Bound states of a network with six attractive vertices and four leads

The wires are AB, AC, BH, CD, DG, EG of length 1; AD, BE, EF, FH of length 2. Half-infinite leads start at B (two of them) and C (two of them). A continuous ψ has the energy ∫ψ′² + Σαψ(vertex)², with α = −2 at F, G and H; α = −1 at B, C and E; α = 0 at A and D. Count the levels λ = −κ² below the continuum, and bound them.

Bounds on λ and κ are rounded outwards (lower ones down, upper ones up), and for the supersolution κ coth κℓ is rounded down and κ/sinh κℓ up. Percentages and factors come from the printed bounds, and are rounded up.

For given vertex values, named after the vertices, the least energy is approached with ψ linear on the wires and nearly constant on the leads:

5A²/2 + 3B²/2 + C² + 5D²/2 + E² − F² − H²/2 − 2AB − 2AC − AD − BE − 2BH − 2CD − 2DG − EF − 2EG − FH
= (C − A − D)² + (3/2)(A − 2B/3 − D)² − (F + E/2 + H/2)² − (1/4)(H + 4B − E)² + (29/6)(B − 6D/29 − 9E/29)² − (6/29)(D + 3E/2 + 29G/6)² + (3/2)(E + G/3)² + (14/3)G².

With three negative squares, there are exactly three negative levels.

Cutting every wire at its midpoint lowers all levels, and forcing ψ = 0 at a vertex's neighbours raises the lowest. Either way, each attractive vertex is left at the centre of a star, whose κ solves one equation.

vertex | cut star | pinned star
B | κ[2 + 2 tanh(κ/2) + tanh(κ)] = 1, κ ≤ 0.369 | unbound: Σ1/ℓ = 5/2 ≥ 1
C | κ[2 + 2 tanh(κ/2)] = 1, κ ≤ 0.416 | unbound: Σ1/ℓ = 2 ≥ 1
E | κ[tanh(κ/2) + 2 tanh(κ)] = 1, κ ≤ 0.67 | unbound: Σ1/ℓ = 2 ≥ 1
F | κ[2 tanh(κ)] = 2, κ ≤ 1.2 | κ[2 coth(2κ)] = 2, κ ≥ 0.957
G | κ[2 tanh(κ/2)] = 2, κ ≤ 1.544 | unbound: Σ1/ℓ = 2 ≥ 2
H | κ[tanh(κ/2) + tanh(κ)] = 2, κ ≤ 1.362 | κ[coth(κ) + coth(2κ)] = 2, κ ≥ 0.742

So −2.39 ≤ λ₁ ≤ −0.915.

For given vertex values, the least energy plus κ²∫ψ² is a quadratic form. Its matrix Q has the diagonal α + κ×(leads) + Σκ coth κℓ and the off-diagonals −κ/sinh κℓ. At κ = 1.1, (κ coth κℓ, κ/sinh κℓ) is (1.374, 0.824) for ℓ = 1; (1.127, 0.247) for ℓ = 2. Rounded down and applied to (1, 3, 1, 2, 5, 20, 8, 15), Q gives

A: 3.875×1 − 0.824×(3 + 1) − 0.247×2 = 0.085
B: 5.075×3 − 0.824×(1 + 15) − 0.247×5 = 0.806
C: 3.948×1 − 0.824×(1 + 2) = 1.476
D: 3.875×2 − 0.247×1 − 0.824×(1 + 8) = 0.087
E: 2.628×5 − 0.247×(3 + 20) − 0.824×8 = 0.867
F: 0.254×20 − 0.247×(5 + 15) = 0.14
G: 0.748×8 − 0.824×(2 + 5) = 0.216
H: 0.501×15 − 0.824×3 − 0.247×20 = 0.103

Such a positive vector with no negative row (a supersolution) makes Q positive semidefinite, so λ₁ ≥ −1.21. In general Q has one negative pivot for each level below −κ². Take the pivots from A to H.

At κ = 1.092 they are 3.86, 4.87, 3.74, 3.63, 2.60, 0.216, 0.258, 0.0047, and at 1.091 the negative one is H's −0.0019, so −1.1925 ≤ λ₁ ≤ −1.1902.
At κ = 0.932 they are 3.53, 4.18, 3.19, 3.22, 2.21, −0.084, 0.133, 0.016, and at 0.931 the negative ones are F's −0.086 and H's −0.0025, so −0.8687 ≤ λ₂ ≤ −0.8667.
At κ = 0.703 they are 3.11, 3.24, 2.43, 2.62, 1.70, −0.493, −0.433, 0.0013, and at 0.702 the negative ones are F's −0.49, G's −0.44 and H's −0.0010, so −0.4943 ≤ λ₃ ≤ −0.4928.

Against those upper bounds, κ² of the deepest cut stars overstates the binding energies by at most a factor of 2.1, a factor of 2.2 and a factor of 3.0, and the supersolution, with κ set just above the numerical ground state's, overstates the first by at most 1.7%.

With R the inverse of the zero-energy form's matrix, changing one α by −1/Rᵥᵥ makes that form singular, and a level passes through zero.

vertex | α | Rᵥᵥ | the count becomes
A | 0 | 19/14 | 4 for α < −14/19 ≈ −0.737
B | −1 | 3/14 | 4 for α < −17/3
C | −1 | 13/3 | 4 for α < −16/13 ≈ −1.23
D | 0 | 29/42 | 4 for α < −42/29 ≈ −1.45
E | −1 | 29/42 | 4 for α < −71/29 ≈ −2.45
F | −2 | −31/42 | 2 for α ≥ −20/31 ≈ −0.645
G | −2 | 3/14 | 4 for α < −20/3
H | −2 | −19/42 | 2 for α ≥ 4/19 ≈ 0.211